Sums of squares for the cluster–Ising chain in a field

Each site n ∈ ℤ has a spin ½, with Pauli matrices Xₙ, Yₙ, Zₙ, and

H = Σₙ [−XₙZₙ₊₁Xₙ₊₂ − XₙXₙ₊₁ − 2 Zₙ].

Bound the ground-state energy per site, e, by writing H as a constant plus squares.

Bounds are rounded outwards (lower ones down, upper ones up). Gaps come from the printed numbers.

Term by term, e ≥ −4. Anticommuting terms do better: (−X₁Z₂X₃ − X₁X₂ − 2Z₁)² = 6, so e ≥ −√6 ≥ −2.450.

A square A†A has a nonnegative mean, and a Pauli string's lies in [−1, 1]. Write ≃ for equality once summed over translates.
A = 5 − 4Z₁ − 2X₁X₂ − 2X₁Z₂X₃ has A†A = 49 − 40Z₁ − 20X₁X₂ − 20X₁Z₂X₃.
The summand of H is then ≃ 0.05 A†A − 2.45, so e ≥ −2.45. That does no better than the anticommuting sets.

Matrix-product states of bond dimension χ give e ≤ −2.286 (χ = 2), −2.305 (χ = 4) and −2.306 (χ = 8 to 32). The best product state found has −2.2684, which puts the correlation energy at about 0.0376. Gaps to −2.306 below are fractions of that.

A semidefinite program finds the best squares built from all strings, of limited length, in a window of sites, with leftover terms of H bounded by their size:

most factors | most sites spanned | window | strings | e ≥ | gap | time
1 | 1 | 4 | 13 | −3.141 | 22× | 0.02 s
1 | 1 | 12 | 37 | −3.132 | 22× | 0.03 s
2 | 2 | 4 | 40 | −2.433 | 338% | 0.03 s
2 | 2 | 10 | 112 | −2.343 | 98% | 0.1 s
2 | 3 | 6 | 100 | −2.356 | 133% | 0.1 s
3 | 3 | 4 | 112 | −2.433 | 338% | 0.08 s
3 | 3 | 6 | 208 | −2.355 | 130% | 0.6 s
2 | 3 | 10 | 184 | −2.332 | 69% | 0.6 s
3 | 3 | 8 | 304 | −2.333 | 72% | 4 s
3 | 4 | 6 | 397 | −2.355 | 130% | 2 s

So −2.332 ≤ e ≤ −2.306. The lower bound comes from the row (2, 3, 10), by a separate certificate that is not printed. The row (2, 3, 10) falls from −2.332 to −2.338 when the squares may not use Xₙ anywhere, −2.336 without Yₙ, −2.333 without ZₙXₙ₊₁, −2.333 without XₙZₙ₊₁, −2.333 without XₙXₙ₊₁, −2.333 without XₙXₙ₊₂, −2.333 without XₙYₙ₊₁ and −2.333 without YₙXₙ₊₁. Other strings, which it uses no more than these, were not tested.

uncertified mean | best row's optimum | trial state
XₙZₙ₊₁Xₙ₊₂ | 0.381 | 0.360
XₙXₙ₊₁ | 0.408 | 0.397
Zₙ | 0.771 | 0.775